Contact forces on a line: energy bounds for ABCD with masses 4 : 4 : 1 : 3

Particles on a continuous line, at zero total momentum, have H = Σpᵢ²/2mᵢ − Σgᵢⱼ δ(xᵢ − xⱼ), with ħ = 1, masses m_A = 4, m_B = 4, m_C = 1 and m_D = 3, and couplings g_AB = 1, g_AC = −1, g_AD = 0, g_BC = 0, g_BD = 1 and g_CD = 2. Bound the bottom E of the spectrum of ABCD, and test its stability.

Bounds given as decimals are rounded outwards (lower ones down, upper ones up), and decimal values of ε down. Percentages come from the printed numbers.

Pairs. If the kinetic energy is shared out as Σaᵢⱼpᵢⱼ², with pᵢⱼ conjugate to xᵢ − xⱼ, each attractive pair contributes at least −g²/4a. With μ the reduced mass, the naive a = 1/(6μ) drops the pairs' overall motion, and Hall and Post's a = (mᵢ + mⱼ)/(2μΣm) does not. Their optimized version also mixes spectators' momenta into each pᵢⱼ (particles are numbered alphabetically). Percentages are gaps to the best upper bound, relative to its size.
The attractive pairs AB, BD and CD get a = (1/12, 7/72, 2/9) and E ≥ −3 − 18/7 − 9/2 = −141/14 (249%), or a = (1/6, 49/288, 2/9) and E ≥ −3/2 − 72/49 − 9/2 = −366/49 (159%). With p₁₂ = (p₁ − p₂)/2 − (17/88)p₃ − (29/132)p₄, p₂₄ = (p₂ − p₄)/2 + (83/314)p₁ − (77/314)p₃ and p₃₄ = (p₃ − p₄)/2 − (82/251)p₁ − (171/502)p₂, the shares can be a = (0.23554, 0.25639, 0.64913), rounded down, and E ≥ −3.577 (24%).

Orderings. Cut space into the orderings of the particles, and split each contact's g into shares y and y′ for the two orderings that meet there. In one ordering, give the particles numbers u that step up by y from left to right. Completing the squares |∂ᵢΨ + 2mᵢuᵢΨ|², with Σmu shifted to 0, absorbs those shares and leaves the energy ε = −2[Σmu² − (Σmu)²/Σm], so E ≥ min ε. One choice is y = g/2. Another is Barta's, 2mᵢuᵢ = −∂ᵢ ln ψ for ψ = exp(−Σκᵢⱼ|xᵢ − xⱼ|) with κ = μg, and then ε is ψ's local energy. Mirror images are counted together.
Here κ = 2 (AB), −4/5 (AC), 0 (AD), 0 (BC), 12/7 (BD) and 3/2 (CD).
ordering | ε for y = g/2 | 2mu from ψ | its ε
ABCD | −47/6 | −6/5, 2/7, −23/10, 45/14 | −319/70
ABDC | −47/6 | −6/5, 2/7, 3/14, 7/10 | −31/70
ACBD | −35/24 | −6/5, −23/10, 2/7, 45/14 | −319/70
ACDB | −35/6 | −6/5, −23/10, −3/14, 26/7 | −319/70
ADBC | −35/24 | −6/5, −45/14, 26/7, 7/10 | −271/70
ADCB | −35/6 | −6/5, −45/14, 7/10, 26/7 | −271/70
BACD | −23/6 | −26/7, 14/5, −23/10, 45/14 | −99/14
BADC | −23/6 | −26/7, 14/5, 3/14, 7/10 | −207/70
BCAD | −35/24 | −26/7, −7/10, 6/5, 45/14 | −271/70
BDAC | −35/24 | −26/7, 3/14, 14/5, 7/10 | −207/70
CABD | −83/24 | −7/10, −14/5, 2/7, 45/14 | −207/70
CBAD | −35/24 | −7/10, −26/7, 6/5, 45/14 | −271/70
Halving is limited by ABCD, where u = (0, 1/2, 1/2, 3/2) and E ≥ −2[8 − 7²/12] = −47/6 (172%). Barta's choice is limited by BACD, and gives E ≥ −99/14 (145%).

Best shares. Maximizing min ε, with y + y′ ≥ g at each contact, is a convex problem, whose solution is rounded here. The last column compares its multipliers with the orderings' probabilities in the best one-term trial state, each rounded so that they add up to 1.
ordering | y | ε | probability
ABCD | 0.44, −0.82, 1.15 | −3.126 | 0.116 / 0.112
ABDC | 0.34, 0.16, 0.85 | −3.116 | 0.160 / 0.258
ACBD | −0.87, 0.82, 0.57 | −3.117 | 0.075 / 0.049
ACDB | −0.97, 0.94, 0.43 | −3.119 | 0.076 / 0.044
ADBC | −0.35, 0.84, 0.19 | −3.160 | 0.118 / 0.096
ADCB | −0.52, 1.06, −0.19 | −3.162 | 0.052 / 0.037
BACD | 0.56, −1.1, 1.12 | −3.139 | 0.127 / 0.059
BADC | 0.66, −0.35, 0.88 | −3.118 | 0.141 / 0.136
BCAD | 0.32, 0.1, 0.52 | −3.046 | 0.003 / 0.022
BDAC | 0.49, 0.35, −0.03 | −3.096 | 0.041 / 0.061
CABD | −0.13, 0.42, 0.51 | −3.108 | 0.047 / 0.069
CBAD | −0.32, 0.58, 0.35 | −3.172 | 0.044 / 0.057
So E ≥ −3.172, and with six decimals in y, E ≥ −3.129 (8.5%, 0.09 s).

Upper bounds. The state exp(−Σ c × gap between neighbours) is continuous if each rate c depends only on the two groups that the gap separates, and an ordering then has weight Π1/c, as does its mirror image.
Barta's ψ has c = 6/5 (A|BCD), 26/7 (B|ACD), 7/10 (C|ABD), 45/14 (D|ABC), 32/35 (AB|CD), 7/2 (AC|BD) and 309/70 (AD|BC), and the weighted mean of its ε gives E ≤ −2.332. Rates (1.8, 3.4, 1.3, 3, 1.6, 3.6, 4.3) give −2.781, and a sum of six such terms gives −2.885 (3.9 s).

Result. The same method bounds the fragments, whose energies are the break-up thresholds. For the whole cluster, −3.129 ≤ E ≤ −2.885. The thresholds obey E(CD) + E(AB) ≥ −2.500, E(BCD) ≥ −2.442, E(ABD) ≥ −1.969 and E(ACD) ≥ −1.501, and the rest are no lower than the last, so ABCD is stable by at least 0.38.